A ladder of bounds on the lowest ¹A₁, ³A₁ and ³E levels of BH₃⁶⁺ (tall pyramid, R = 1.25 bohr)

Two electrons move in the continuum around fixed nuclei: H(1), H(2) and H(3) form an equilateral triangle of side R, and B is 3R/2 from each of them, where R = 1.25. In atomic units Ĥ = h₁ + h₂ + 1/r₁₂, with h = −∇²/2 − 5/r_B − 1/r_H(1) − 1/r_H(2) − 1/r_H(3). Energies omit the nuclear repulsion, 3·1/1.25 + 3·5/1.875 = 10.4. The point group is C3v, with B at (0, 0, 0.65), H(1) at (0.72, 0, −1.08), H(2) at (−0.36, 0.63, −1.08) and H(3) at (−0.36, −0.63, −1.08). In each of the sectors ¹A₁ (totally symmetric), ³A₁ and ³E (transforming like x), the levels are E₀ ≤ E₁ ≤ …, with each multiplet counted once. Enclose E₀.

Bounds are rounded outwards (lower ones and ρ down, upper ones up). Percentage gaps come from the printed numbers.

The simplest bound unites the centres. With the hydrogen-like g_A = −∇²/2 − 8/r_A, h = (5/8)g_B + (1/8)g_H(1) + (1/8)g_H(2) + (1/8)g_H(3), so dropping the repulsion and filling each g's shells gives at least −64 for singlets (1s²) and −40 for triplets (1s 2s). The states of h below −1.85 are counted by the eigenvalues above 1 of its Birman–Schwinger kernel. Expanding that in 1540 Sturmians, with a bound on the rest, shows that eigenvalue number 23 is at most 0.98, so there are only 22: 8×a₁ + 7×e. Gaussian orbitals |i⟩ approximate those, and 5×a₁ + 4×e more allow for correlation. Bounds on their residuals prove h ≥ Σ eᵢ|i⟩⟨i| − 1.85(1 − P), where P projects on all 35. These are the main ones used below, with their radius about the centre of charge, their mean inverse distance from each kind of centre (which shows where they sit) and their e:

orbital | √⟨r²⟩ | ⟨1/r_B⟩ | ⟨1/r_H(1)⟩ | e
1a₁ | 0.731 | 5.00 | 0.53 | −14.118
2a₁ | 1.04 | 1.00 | 0.94 | −5.549
1e | 1.18 | 1.23 | 0.57 | −4.717
3a₁ | 1.55 | 1.30 | 0.42 | −4.356
4a₁ | 1.4 | 0.93 | 0.94 | −4.034
2e | 1.6 | 0.68 | 0.86 | −3.454
5a₁ | 2.1 | 0.60 | 0.55 | −2.809
3e | 1.9 | 0.62 | 0.52 | −2.756
4e | 2.4 | 0.61 | 0.39 | −2.457

¹A₁ has 13·14/2 (a₁⊗a₁) + 11·12/2 (e⊗e) = 157 configurations. ³A₁ has 13·12/2 (a₁⊗a₁) + 11·10/2 (e⊗e) = 133 configurations. ³E has 13·11 (a₁⊗e) + 11·10/2 (e⊗e) = 198 configurations. Without repulsion a configuration has its bare energy, the sum of its e. A state with an electron outside P is only known to lie above −14.118 − 1.85 = −15.968, a ceiling on every bound from these orbitals. Bazley's projection restores part of the repulsion: by Cauchy–Schwarz, 1/r₁₂ is at least the operator that is (Q r₁₂ Q)⁻¹ on a set Q of configurations and 0 elsewhere, so that replacement lowers every level.

Alone in Q, a configuration is lifted by 1/⟨r₁₂⟩, which is less than its true ⟨1/r₁₂⟩, while the others stay at their bare energies. The lowest few are:

sector | configuration | bare | ⟨r₁₂⟩ | bare + 1/⟨r₁₂⟩ | ⟨1/r₁₂⟩
¹A₁ | (1a₁)² | −14.118 − 14.118 = −28.236 | 0.4373 | −25.95 | 3.13
¹A₁ | 1a₁ 2a₁ | −14.118 − 5.549 = −19.667 | 1.338 | −18.92 | 0.997
¹A₁ | 1a₁ 3a₁ | −14.118 − 4.356 = −18.474 | 1.098 | −17.56 | 1.27
¹A₁ | 1a₁ 4a₁ | −14.118 − 4.034 = −18.152 | 1.661 | −17.55 | 0.920
³A₁ | 1a₁ 2a₁ | −14.118 − 5.549 = −19.667 | 1.364 | −18.93 | 0.879
³A₁ | 1a₁ 3a₁ | −14.118 − 4.356 = −18.474 | 1.134 | −17.59 | 1.06
³A₁ | 1a₁ 4a₁ | −14.118 − 4.034 = −18.152 | 1.684 | −17.56 | 0.793
³A₁ | 1a₁ 5a₁ | −14.118 − 2.809 = −16.927 | 2.114 | −16.45 | 0.569
³E | 1a₁ 1e | −14.118 − 4.717 = −18.835 | 1.096 | −17.92 | 1.11
³E | 1a₁ 2e | −14.118 − 3.454 = −17.572 | 1.861 | −17.03 | 0.650
³E | 1a₁ 3e | −14.118 − 2.756 = −16.874 | 1.868 | −16.34 | 0.617
³E | 1a₁ 4e | −14.118 − 2.457 = −16.575 | 2.163 | −16.11 | 0.582

With Q made of all configurations of the lowest orbitals (20 s in all), each sector's first two levels are bounded as follows:

orbitals | size of Q in ¹A₁ | E₀ ≥ | E₁ ≥ | size of Q in ³A₁ | E₀ ≥ | E₁ ≥ | size of Q in ³E | E₀ ≥ | E₁ ≥
1 | 1 | −25.950 | −19.667 | 0 | −19.667 | −18.474 | 0 | −18.835 | −17.572
2 | 3 | −25.931 | −18.910 | 1 | −18.934 | −18.474 | 0 | −18.835 | −17.572
4 | 4 | −25.927 | −18.908 | 1 | −18.934 | −18.474 | 2 | −17.922 | −17.572
5 | 7 | −25.889 | −18.906 | 3 | −18.931 | −18.152 | 3 | −17.918 | −17.572
8 | 13 | −25.868 | −18.862 | 7 | −18.894 | −17.599 | 9 | −17.903 | −16.992
13 | 25 | −25.861 | −18.854 | 16 | −18.888 | −17.596 | 26 | −17.881 | −16.992
22 | 64 | −25.843 | −18.847 | 49 | −18.882 | −17.571 | 77 | −17.876 | −16.967
28 | 100 | −25.807 | −18.831 | 81 | −18.873 | −17.561 | 126 | −17.858 | −16.965
35 | 157 | −25.527 | −18.806 | 133 | −18.859 | −17.513 | 198 | −17.823 | −16.931

For a normalized ψ of K symmetrized correlated Gaussians, λ = ⟨Ĥ⟩ is an upper bound and r = (Ĥ − λ)ψ is the residual. If λ < ρ ≤ E₁, then (Ĥ − E₀)(Ĥ − ρ) ≥ 0, which gives Temple's E₀ ≥ λ − ‖r‖²/(ρ − λ). Even with half its kinetic energy, h is certified to stay above −30. So with T the electrons' kinetic energy and any s > 0, Ĥ + c ≥ (T + s)/2 for c = 60 + s/2. Dividing the product by Ĥ + c discounts the residual's short wavelengths, and gives the weighted bound E₀ ≥ λ − μ(ρ + c)/(ρ − λ) for a certified μ ≥ 2⟨r|(T + s)⁻¹|r⟩. Both norms are rounded up far enough to cover the rounding of λ.

¹A₁ has ρ = −18.806, s = 20 and c = 70:

K | λ | ‖r‖² | μ | Temple's bound | weighted bound | seconds
2 | −24.710 | 299 | 1.10 | −75.4 | −34.249 | 0.1
4 | −25.104 | 207 | 0.293 | −58.0 | −27.486 | 0.3
8 | −25.224 | 97.8 | 0.0332 | −40.5 | −25.489 | 0.6
16 | −25.2363 | 35.8 | 0.00270 | −30.81 | −25.2578 | 1.7
32 | −25.23739 | 10.8 | 0.000186 | −26.92 | −25.23888 | 5.1
64 | −25.2374651 | 3.73 | 9.69×10⁻⁶ | −25.818 | −25.2375423 | 20
128 | −25.2374680 | 2.50 | 1.61×10⁻⁶ | −25.627 | −25.2374809 | 73

In the last row ρ − λ = 6.4314680, so the weighted bound subtracts 1.61×10⁻⁶·51.194/6.4314680 ≤ 0.0000129.

³A₁ has ρ = −17.513, s = 20 and c = 70:

K | λ | ‖r‖² | μ | Temple's bound | weighted bound | seconds
2 | −18.398 | 183 | 0.781 | −225.2 | −64.718 | 0.2
4 | −18.729 | 86.2 | 0.0892 | −89.7 | −22.580 | 0.5
8 | −18.798 | 57.3 | 0.0425 | −63.4 | −20.534 | 0.8
16 | −18.827 | 29.5 | 0.0139 | −41.3 | −19.383 | 2.5
32 | −18.8340 | 20.1 | 0.00182 | −34.1 | −18.9064 | 6.1
64 | −18.83485 | 4.86 | 0.000166 | −22.52 | −18.84145 | 20
128 | −18.834918 | 3.49 | 1.51×10⁻⁵ | −21.48 | −18.835518 | 73

In the last row ρ − λ = 1.321918, so the weighted bound subtracts 1.51×10⁻⁵·52.487/1.321918 ≤ 0.000600.

³E has ρ = −16.931, s = 20 and c = 70:

K | λ | ‖r‖² | μ | Temple's bound | weighted bound | seconds
2 | −17.226 | 177 | 0.802 | −617.3 | −161.502 | 0.2
4 | −17.620 | 128 | 0.239 | −203.4 | −36.029 | 0.5
8 | −17.744 | 81.3 | 0.0721 | −117.8 | −22.451 | 1
16 | −17.787 | 36.2 | 0.0120 | −60.1 | −18.531 | 2.4
32 | −17.7933 | 16.2 | 0.00163 | −36.6 | −17.8937 | 7.3
64 | −17.7940 | 7.10 | 0.000250 | −26.03 | −17.8094 | 21
128 | −17.79414 | 3.01 | 5.67×10⁻⁵ | −21.29 | −17.79763 | 73

In the last row ρ − λ = 0.86314, so the weighted bound subtracts 5.67×10⁻⁵·53.069/0.86314 ≤ 0.00349.

Here are the lower bounds together. In brackets is each one's gap to the best upper bound, relative to the ionization energy (the ion's ground energy, from a separate trial function, less this level's upper bound: −14.102 + 25.237 = 11.135 for ¹A₁, −14.102 + 18.834 = 4.732 for ³A₁, −14.102 + 17.794 = 3.692 for ³E).

method | ¹A₁ | ³A₁ | ³E
united centres | −64 (348%) | −40 (447%) | −40 (601%)
bare | −28.236 (27%) | −19.667 (18%) | −18.835 (28%)
Bazley, one configuration | −25.950 (6.4%) | −18.934 (2.1%) | −17.923 (3.5%)
Bazley, 35 orbitals | −25.527 (2.6%) | −18.859 (0.51%) | −17.823 (0.78%)
Temple | −25.627 (3.5%) | −21.48 (56%) | −21.29 (95%)
weighted | −25.2374809 (0.00012%) | −18.835518 (0.013%) | −17.79763 (0.095%)
E₀ ∈ | [−25.2374809, −25.2374680] | [−18.835518, −18.834918] | [−17.79763, −17.79414]

³A₁ − ¹A₁ is in [6.4019500, 6.4025629], and the first row whose bound on ³A₁ proves that order is "bare". ³E − ¹A₁ is in [7.4398380, 7.4433409], and the first row whose bound on ³E proves that order is "bare". Adding 10.4 for the centres puts ¹A₁ above −14.838, at least 7.134 above separated ground-state B³⁺ + H⁺ + H⁺ + H⁺ (at most −(5 − 5/16)² ≤ −21.972, by a screened 1s² trial function). Adding 10.4 for the centres puts ³A₁ above −8.436, at least 4.564 above separated ground-state B⁴⁺ + H + H⁺ + H⁺ (−25/2 − 1/2 = −13). The lowest triplet is ³A₁, as the same methods give ³E ≥ −17.79763 and at least −15.968 in every other sector. The last trial functions have these means, which are not bounds (Σ runs over the electrons, and equivalent centres are averaged):

state | kinetic energy | r₁₂ | 1/r₁₂ | Σ1/r_B | Σ1/r_H(1)
¹A₁ | 22.010 | 0.483 | 2.812 | 9.369 | 1.071
³A₁ | 14.194 | 1.55 | 0.754 | 5.820 | 1.560
³E | 14.614 | 1.32 | 0.929 | 5.973 | 1.158